Ground-state bootstrap of three planar rotors with antiferromagnetic coupling

The angles φⱼ have period 2π, and nⱼ = −i ∂/∂φⱼ has no cut-off. H = n₁² + n₂² + n₃² + V, with
  V = 2 cos 2φ₁ + 6 cos(φ₁ − φ₂) + 2 cos 2φ₂ + 6 cos(φ₂ − φ₃) + 2 cos 2φ₃.
Bound the ground energy E₀ on both sides.

Bounds are rounded outwards (lower ones down, upper ones up). Gaps and growth factors come from the printed numbers.

The ground state is invariant under (φ₁, φ₂, φ₃) → (−φ₁, −φ₂, −φ₃), (φ₁, φ₂, φ₃) → (φ₁ + π, φ₂ + π, φ₃ + π) and (φ₁, φ₃) → (φ₃, φ₁). For an angle θ, write i[H, θ] = 2κm with [θ, m] = i, and V′ = i[m, V]. The stationarity of m sin tθ is the recursion 2κt⟨m cos tθ m⟩ = ⟨V′ sin tθ⟩ − ½κt³⟨cos tθ⟩. For instance, at t = 1:
  θ = 2φ₁: κ = 4, m = 0.5n₁, V′ = −2 sin 2φ₁ − 3 sin(φ₁ − φ₂)
    ⟨m cos θ m⟩ = (−2 − 4⟨cos 2φ₁⟩ − 3⟨cos(φ₁ + φ₂)⟩ + 2⟨cos 4φ₁⟩ + 3⟨cos(3φ₁ − φ₂)⟩)/16
  θ = φ₁ − φ₂: κ = 2, m = 0.5n₁ − 0.5n₂, V′ = −2 sin 2φ₁ − 6 sin(φ₁ − φ₂) + 2 sin 2φ₂ + 3 sin(φ₂ − φ₃)
    ⟨m cos θ m⟩ = −0.75 − 0.5⟨cos(φ₁ + φ₂)⟩ − 0.375⟨cos(φ₁ − φ₃)⟩ − 0.25⟨cos(φ₁ − φ₂)⟩ + 0.25⟨cos(3φ₁ − φ₂)⟩ + 0.75⟨cos(2φ₁ − 2φ₂)⟩ + 0.375⟨cos(φ₁ − 2φ₂ + φ₃)⟩ + 0.25⟨cos(φ₁ − 3φ₂)⟩
  θ = 2φ₂: κ = 4, m = 0.5n₂, V′ = 3 sin(φ₁ − φ₂) − 2 sin 2φ₂ − 3 sin(φ₂ − φ₃)
    ⟨m cos θ m⟩ = (−2 − 3⟨cos(φ₁ + φ₂)⟩ − 4⟨cos 2φ₂⟩ − 3⟨cos(φ₂ + φ₃)⟩ + 3⟨cos(φ₁ − 3φ₂)⟩ + 2⟨cos 4φ₂⟩ + 3⟨cos(3φ₂ − φ₃)⟩)/16

For a real periodic F, H is the local energy ε = (H exp F)/exp F plus a positive form in the operators ∂ⱼ − ∂ⱼF. Take
  F = −0.4 cos 2φ₁ − 0.6 cos(φ₁ − φ₂) − 0.4 cos 2φ₂ − 0.6 cos(φ₂ − φ₃) − 0.4 cos 2φ₃
  ∂₁F = 0.8 sin 2φ₁ + 0.6 sin(φ₁ − φ₂)
  ∂₂F = −0.6 sin(φ₁ − φ₂) + 0.8 sin 2φ₂ + 0.6 sin(φ₂ − φ₃)
  ∂₃F = −0.6 sin(φ₂ − φ₃) + 0.8 sin 2φ₃
  ε = −1.68 + 0.4 cos 2φ₁ − 0.96 cos(φ₁ + φ₂) − 0.36 cos(φ₁ − φ₃) + 4.8 cos(φ₁ − φ₂) + 0.4 cos 2φ₂ − 0.96 cos(φ₂ + φ₃) + 4.8 cos(φ₂ − φ₃) + 0.4 cos 2φ₃ + 0.32 cos 4φ₁ + 0.48 cos(3φ₁ − φ₂) + 0.36 cos(2φ₁ − 2φ₂) + 0.36 cos(φ₁ − 2φ₂ + φ₃) + 0.48 cos(φ₁ − 3φ₂) + 0.32 cos 4φ₂ + 0.48 cos(3φ₂ − φ₃) + 0.36 cos(2φ₂ − 2φ₃) + 0.48 cos(φ₂ − 3φ₃) + 0.32 cos 4φ₃
A sum of squares proves ε ≥ −11.8, so E₀ ≥ −11.8.

At level L, an operator O combines products of up to L of V's exponentials, and of up to L − 1 with one nⱼ. Every state has ⟨O†O⟩ ≥ 0, and the ground state is stationary and has ⟨O†[H, O]⟩ ≥ 0 too. The least and greatest ⟨H⟩ that they allow bound E₀, by exactly checked semidefinite duals. The gap is from the lower bound to the best trial energy, relative to the zero-point energy, E₀ − min V ≈ 7.63.

L | operators | lower, from ⟨O†O⟩ alone | lower | upper | gap | seconds
1 | 14 | −11.05 | −10.95 | none | 0.075 | 0.2
2 | 86 | −10.398 | −10.3844 | −5.80 | 0.0013 | 7

Trial states give E₀ ≤ −10.14 (a product state) and E₀ ≤ −10.3743 (all |nⱼ| ≤ 9). With constraints left out at level 2:

restriction | lower | distance from the best trial energy grows by
no exponential multiplies an nⱼ | −10.461 | ×8.6
only multiples of one term's angle | −10.403 | ×2.8
no new operator uses 2φ₁ or 2φ₃ | −10.410 | ×3.5
no new operator uses φ₁ − φ₂ or φ₂ − φ₃ | −10.436 | ×6.1
no new operator uses 2φ₂ | −10.393 | ×1.9

The constraints bound other means too. The last two columns are uncertified.

mean of | certified at level 2, with ⟨H⟩ ≤ the trial energy | an optimum of ⟨O†O⟩ ≥ 0 at level 1 | product state
cos(φ₁ − φ₂) | [−0.8402, −0.8377] | −0.84 | −0.82
cos 2φ₁ | [−0.6169, −0.6100] | −0.63 | −0.64
cos 2φ₂ | [−0.6623, −0.6548] | −0.65 | −0.70
n₁² | [1.062, 1.082] | 0.88 | 1.11
n₁n₂ | [−0.272, −0.259] | −0.24 | 0 within 10⁻⁴

The harmonic approximation min V + ½Σω, with min V ≈ −18 and ω ≈ 4, 5.29, 7.21, gives −9.75, which is provably too high.